The dipole moment μ_y of FSiCl from density matrices under an energy cap

FSiCl lies in the yz plane, with z pointing from Si to Cl and F on the +y side. It has F–Si = 1.63 Å, Si–Cl = 2.11 Å and ∠FSiCl = 101°. Ĥ is the Coulomb Hamiltonian of 10 electrons (30 more are frozen) in 8 orbitals: 3a″² 14a′² 4a″² 15a′² 16a′² of Hartree–Fock (RHF) in cc-pVDZ, and the 3 virtual combinations closest to the STO-3G space. Its rounded integrals define a finite-basis problem, not the continuum one. Energies are in mEh, with totals counted from E(RHF) = −847.951 Eh. The Fock levels are 3a″ −666 (94% on F), 14a′ −591 (55% on Cl), 4a″ −481 (95% on Cl), 15a′ −478 (93% on Cl), 16a′ −392 (68% on Si), 5a″ 110 (91% on Si), 17a′ 284 (75% on Si) and 18a′ 371 (78% on Si). Percentages are uncertified weights of orbitals on atoms and, below, of vectors in excitations i → a of the RHF determinant (only the largest are listed).

ψ is the lowest of 606 ¹A′ states (in Cs), and A is the dipole moment μ_y, Σqy over all charges q, about the centre of nuclear charge (in D). Operators are projected on these states. Enclose ⟨A⟩ in ψ by semidefinite programs over the 583 elements of the one- and two-electron density matrices, given the electron number N, the spin S and an upper bound U on the energy. Bounds are rounded outwards. Widths are taken from the printed bounds; other table entries, intermediate steps and diagnostics use unrounded values.

The one-electron matrix of A has the rounded eigenvalues −5.83, −2.1, 1.26, 1.57, 1.66, 1.72, 1.74, 4.56, and the frozen electrons add −4.49. Filling the unrounded ones from either end with 5 pairs gives A₋ = −11.4 ≤ A ≤ A₊ = 18. Shell by shell, RHF gives −4.491 (frozen electrons) − 2×5.578 (3a″) + 2×0.959 (14a′) + 2×1.680 (4a″) + 2×1.702 (15a′) + 2×2.893 (16a′) ≈ −1.18. Every state has ⟨O†O⟩ ≥ 0 for O ~ aa (D), a†a† (Q) and a†a (G), and ⟨O†O + OO†⟩ ≥ 0 for aaa (T1) and a†aa (T2). For O ~ a†a that keep its spin and spatial symmetry, the eigenstate ψ also obeys 13 Brillouin equations ⟨[Ĥ, O]⟩ = 0 (B) and, being the lowest, stability, ⟨[O†, [Ĥ, O]]⟩ ≥ 0 (St). So ⟨A⟩ lies between the extremes of A over all density matrices that pass these tests and have ⟨Ĥ⟩ ≤ U; no gap is needed. With U = −27.03, from full CI, verified dual solutions give these intervals, whose widths are in units of 0.0924, the distance from RHF's −1.1787 to the uncertified true −1.2711:
conditions | largest block | seconds | energy ≥ | ⟨A⟩ | width
D and occupations ≤ 2 | 21 | 0.61 | −4514 | [−11.4, 18.0] | 320
DQ | 21 | 0.81 | −79 | [−3.6, 1.7] | 57
DQG | 34 | 2.2 | −29.7 | [−1.8, −0.7] | 12
DQG + B | 34 | 2.1 | −29.7 | [−1.41, −1.11] | 3.2
DQG + T1 + T2 | 260 | 120 | −27.087 | [−1.35, −1.19] | 1.7
DQG + T1 + T2 + B | 260 | 100 | −27.087 | [−1.290, −1.251] | 0.42

B removes 73% of the DQG width. It cannot raise the energy bound, since the relaxed set is closed under orbital rotations. T1 and T2 take the distance from that bound to U from 2.67 to 0.057, for which a square-root law predicts a width of 1.1×√(0.057/2.67) ≈ 0.16; it is 0.16. Keeping occupations between 0 and 2, DQG + B gives [−1.49, −1.07] without D, [−1.53, −0.83] without Q and [−2.2, 0.5] without G.

On states of this N and S, with the squares O†O sorted by O's spin, the DQG certificates read, with rounded multipliers, A + 1.8 ⪰ 0.103(U − Ĥ) + squares, whose mean in ψ includes 61% from singlet G, 14% from triplet G and 9.4% from singlet Q; and −0.7 − A ⪰ 0.101(U − Ĥ) + squares, whose mean in ψ includes 66% from singlet G, 12% from triplet G and 9.5% from singlet Q. DQG's extreme one-electron density matrices (uncertified) differ most in:
element | of A | at the minimum | in ψ | at the maximum
16a′–18a′ | 1.87 | −0.086 | −0.024 | 0.033
14a′–18a′ | 1.98 | −0.056 | −0.011 | 0.031
3a″–5a″ | 1.17 | 0.007 | 0.034 | 0.078
16a′–17a′ | 0.4 | −0.004 | 0.006 | 0.015
The minimum has |⟨[Ĥ, O]⟩| = 77 for the rotation of 14a′ into 18a′, and a violated doublet T2 condition, led by a†(17a′) a(17a′) a(16a′). The maximum has |⟨[Ĥ, O]⟩| = 76 for the rotation of 14a′ into 18a′, and a violated doublet T2 condition, led by a†(17a′) a(17a′) a(16a′).

Looser caps give these intervals, beside the extremes over genuine states under the same cap:
cap U | all ¹A′ states (uncertified) | DQG | DQG + B | DQG + B + St
none | – | [−11.4, 18.0] | [−9.2, 14.9] | [−6.1, 10.1]
0 (RHF) | [−3.0, 0.4] | [−3.1, 0.6] | [−1.9, −0.6] | [−1.9, −0.6]
−26.1 (CISD) | [−1.59, −0.96] | [−1.9, −0.6] | [−1.44, −1.08] | [−1.44, −1.08]
−27.03 (full CI) | [−1.301, −1.242] | [−1.8, −0.7] | [−1.41, −1.11] | [−1.41, −1.11]

Under the RHF and CISD caps, DQG + B gives a narrower interval than perfect knowledge of which density matrices belong to states would. With no cap, B and St leave 55% of DQG's interval, and B alone 82%. The RHF value, −1.1787, is first excluded by DQG + T1 + T2, and DQG + T1 + T2 + B proves that correlation in this space lowers ⟨A⟩ by 0.072 to 0.112 D. ⟨A⟩ is negative, as DQG is the first to prove.